Free energy of the four-state Potts antiferromagnet on the hyperhoneycomb lattice

The infinite hyperhoneycomb lattice has sites A, B, C and D in each cell (x,y,z). The bonds are A–B, A–B(0,−1,0), A–D(0,0,−1), B–C, C–D, C–D(−1,0,0) and their translates, where a bare letter means cell 0. Each site has one of the colours a, b, c, d, and δᵢⱼ is 1 for equal colours and 0 otherwise. The Boltzmann weight has a factor (1/4)^δᵢⱼ for each bond. Z sums these weights on a box of N sites with free boundaries. Bound p = lim (ln Z)/N, which is −βf per site.

Bounds are rounded outwards (lower ones down, upper ones up), and the gaps between them come from the printed numbers.

Give the states a, b, c, d independent probabilities (1/3, 1/3, 1/6, 1/6) on A and C; (1/6, 1/6, 1/3, 1/3) on B and D. By Gibbs–Bogoliubov, p is at least any state's entropy plus its mean log weight, here 1.32966 + (1/3) ln(1/4), so p ≥ 0.8675.

Order the sites by z, then y, then x, then letter, and write the weight as a product of one factor W per site, which depends on that site and on a few earlier ones, its shield. Summing over the last site turns its W into a number R(shield), and so on backwards, so each site multiplies Z by between min R and max R. Moving a positive factor from some sites in one W to their translates in another leaves p unchanged, and can make R more even. Each site is numbered 0, and its shield 1, 2, … is the first k of its list, but always includes those before the semicolon, with which it interacts.
A: B(0,−1,0), D(0,0,−1); D(−1,0,0), D(0,1,−1), D(0,2,−1), D(1,1,−1), D(0,−1,0), B(1,−1,0)
B: A; D(−1,0,0), D(0,1,−1), D(0,2,−1), D(1,1,−1), D(0,−1,0), B(1,−1,0), D(1,0,−1)
C: B, D(−1,0,0); D(0,−1,0), D(1,1,−1), B(1,−1,0), D(1,0,−1), D(1,−1,0), D(2,1,−1)
D: C; D(0,−1,0), D(1,1,−1), B(1,−1,0), D(1,0,−1), D(1,−1,0), D(2,1,−1), D(1,2,−1)
Shield states are listed up to permuting the colours.

With nothing moved, only the sites that interact with site 0 matter.
A: W = (1/4)^(δ₀₁ + δ₀₂), so R(aa) = 1/16 + 3 = 49/16, R(ab) = 2×1/4 + 2 = 5/2.
B: W = (1/4)^δ₀₁, and R = 1/4 + 3 = 13/4 always.
C: W = (1/4)^(δ₀₁ + δ₀₂), so R(aa) = 1/16 + 3 = 49/16, R(ab) = 2×1/4 + 2 = 5/2.
D: W = (1/4)^δ₀₁, and R = 1/4 + 3 = 13/4 always.
Hence 5/2 × 13/4 × 5/2 × 13/4 ≤ e^(4p) ≤ 49/16 × 13/4 × 49/16 × 13/4, and 1.047 ≤ p ≤ 1.149.

At k = 2, move factors from 1,2 of C to 0,2 of B.
A: W = (1/4)^(δ₀₁ + δ₀₂), so R(aa) = 1/16 + 3 = 49/16, R(ab) = 2×1/4 + 2 = 5/2.
B: W = (1/4)^δ₀₁ · (11/9)^δ₀₂, so R(aa) = 11/36 + 3 = 119/36, R(ab) = 1/4 + 11/9 + 2 = 125/36.
C: W = (1/4)^(δ₀₁ + δ₀₂) · (9/11)^δ₁₂, so R(aa) = 9/176 + 3×9/11 = 441/176, R(ab) = 2×1/4 + 2 = 5/2.
D: W = (1/4)^δ₀₁, and R = 1/4 + 3 = 13/4 always.
Hence 5/2 × 119/36 × 5/2 × 13/4 ≤ e^(4p) ≤ 49/16 × 125/36 × 441/176 × 13/4, and 1.051 ≤ p ≤ 1.116.

At k = 3, move factors from 1,2 of A to 0,3 of B; 1,2 of B to 0,3 of A and 1,2 of C to 0,2 of B.
A: W = (1/4)^(δ₀₁ + δ₀₂) · (13/16)^δ₁₂ · (21/22)^δ₀₃, so R(aaa) = 0.0485 + 3×0.8125 = 2.486, R(aab) = 0.0508 + 0.7756 + 2×0.8125 ≈ 2.451, R(aba) = R(abb) = 0.239 + 0.250 + 2 = 2.489, R(abc) = 2×0.250 + 0.955 + 1 = 2.455.
B: W = (1/4)^δ₀₁ · (16/13)^δ₀₃ · (22/21)^δ₁₂ · (11/9)^δ₀₂, so R(aaa) = 0.3940 + 3×1.0476 ≈ 3.537, R(aab) = 0.320 + 1.289 + 2×1.048 = 3.705, R(aba) = 0.308 + 1.222 + 2 = 3.530, R(abb) = 0.250 + 1.504 + 2 = 3.754, R(abc) = 0.250 + 1.222 + 1.231 + 1 = 3.703.
C: W = (1/4)^(δ₀₁ + δ₀₂) · (9/11)^δ₁₂, so R(aaa) = R(aab) = 9/176 + 3×9/11 = 441/176, R(aba) = R(abb) = R(abc) = 2×1/4 + 2 = 5/2.
D: W = (1/4)^δ₀₁, and R = 1/4 + 3 = 13/4 always.
Hence, rounding outwards, 2.451 × 3.529 × 5/2 × 13/4 ≤ e^(4p) ≤ 2.489 × 3.755 × 441/176 × 13/4, and 1.063 ≤ p ≤ 1.084.

At k = 4, move factors from 1,2 of A to 0,3 of B; 1,4 of A to 0,4 of B; 2,4 of A to 2,0 of D; 1,2 of B to 0,3 of A; 1,3 of B to 0,4 of A; 2,3 of B to 0,3 of D and 1,2 of C to 0,2 of B.
A: W = (1/4)^(δ₀₁ + δ₀₂) · (22/27)^δ₁₂ · (94/95)^(δ₁₄ + δ₂₄) · (19/20)^(δ₀₃ + δ₀₄), so R(aaaa) = 2.4383, R(aaab) = 0.0484 + 0.7741 + 2×0.8148 = 2.4521, R(aaba) = 2.4007, R(aabb) = 2.4159, R(aabc) = 2.4139, R(abaa) = R(abbb) = 2.4496, R(abab) = R(abba) = 2.4489, R(abac) = R(abbc) = 2.4375, R(abca) = R(abcb) = 2.4118, R(abcc) = 2.4025, R(abcd) = 2×0.2500 + 2×0.9500 = 2.4000.
B: W = (1/4)^δ₀₁ · (27/22)^δ₀₃ · (95/94)^δ₀₄ · (20/19)^(δ₁₂ + δ₁₃) · (95/96)^δ₂₃ · (38/31)^δ₀₂, so R(aaaa) = 3.7063, R(aaab) = 3.7135, R(aaba) = 3.7231, R(aabb) = 0.32258 + 1.30561 + 2×1.05263 ≈ 3.7335, R(aabc) = 3.7309, R(abaa) = 3.7220, R(abab) = 3.7323, R(abac) = 3.7298, R(abba) = 3.7179, R(abbb) = 3.7311, R(abbc) = 3.7258, R(abca) = 0.25266 + 1.22581 + 1.22727 + 1 ≈ 3.7057, R(abcb) = 3.7161, R(abcc) = 3.7161, R(abcd) = 3.7137.
C: W = (1/4)^(δ₀₁ + δ₀₂) · (31/38)^δ₁₂, so R(aaaa) = R(aaab) = R(aaba) = R(aabb) = R(aabc) = 31/608 + 3×31/38 = 1519/608, and otherwise R = 5/2.
D: W = (1/4)^δ₀₁ · (95/94)^δ₀₂ · (96/95)^δ₀₃, so R(aaaa) = R(aaab) = 0.2553 + 3 = 3.2553, R(aaba) = R(aabb) = R(aabc) = 0.2527 + 1.0105 + 2 = 3.2632, R(abaa) = R(abab) = R(abac) = 0.25263 + 1.01064 + 2 ≈ 3.2633, R(abba) = R(abbb) = R(abbc) = 0.2500 + 1.0213 + 2 = 3.2713, and otherwise R = 3.2712.
Hence, rounding outwards, 2.4000 × 3.7057 × 1519/608 × 3.2553 ≤ e^(4p) ≤ 2.4521 × 3.7335 × 5/2 × 3.2713, and 1.0703 ≤ p ≤ 1.0790.

Next, arbitrary moved factors are optimized for each side separately, the lower one by a local search. The upper bound is then the Markov entropy decomposition, which replaces the entropy per site by that of a site given its shield. Gaps are relative to Δ = p − 0.8664, the gain over uniformly random states, which is 0.208 at the midpoint of the best bounds.
k | shield states | p ≥ | p ≤ | gap/Δ | time
1 | 6 | 1.047 | 1.149 | 49% | 0.1 s
2 | 8 | 1.051 | 1.115 | 31% | 0.1 s
3 | 20 | 1.064 | 1.081 | 8.2% | 0.2 s
4 | 60 | 1.0731 | 1.0775 | 2.1% | 0.3 s
5 | 204 | 1.0741 | 1.0755 | 0.67% | 0.5 s
6 | 748 | 1.07447 | 1.07526 | 0.38% | 2 s
7 | 2,860 | 1.07453 | 1.07525 | 0.35% | 1 s
8 | 11,180 | 1.07462 | 1.07511 | 0.24% | 21 s

The Bethe approximation, 1.07484, is not excluded by the bounds. At k = 5, the upper bound is 1.149 with nothing moved, no better with one-site factors, 1.0765 with pairs, 1.0756 with triples and 1.0755 with four-site factors, as with all factors.

The local distribution that attains the k = 8 upper bound has, uncertified, ⟨δᵢⱼ⟩ = 0.076, against 0.222 in the product state. With the weight (1/4)^(δᵢⱼ) changed to w^(δᵢⱼ), the bounds on p are these.
w | product state ≥ | k = 5 ≥ | k = 5 ≤
1/10 | 0.728 | 1.0017 | 1.0065
1/6 | 0.776 | 1.0345 | 1.0373
1/5 | 0.808 | 1.0506 | 1.0527
1/4 | 0.867 | 1.0741 | 1.0755
1/3 | 0.974 | 1.11250 | 1.11310
2/5 | 1.042 | 1.14235 | 1.14266
3/5 | 1.194 | 1.228238 | 1.228264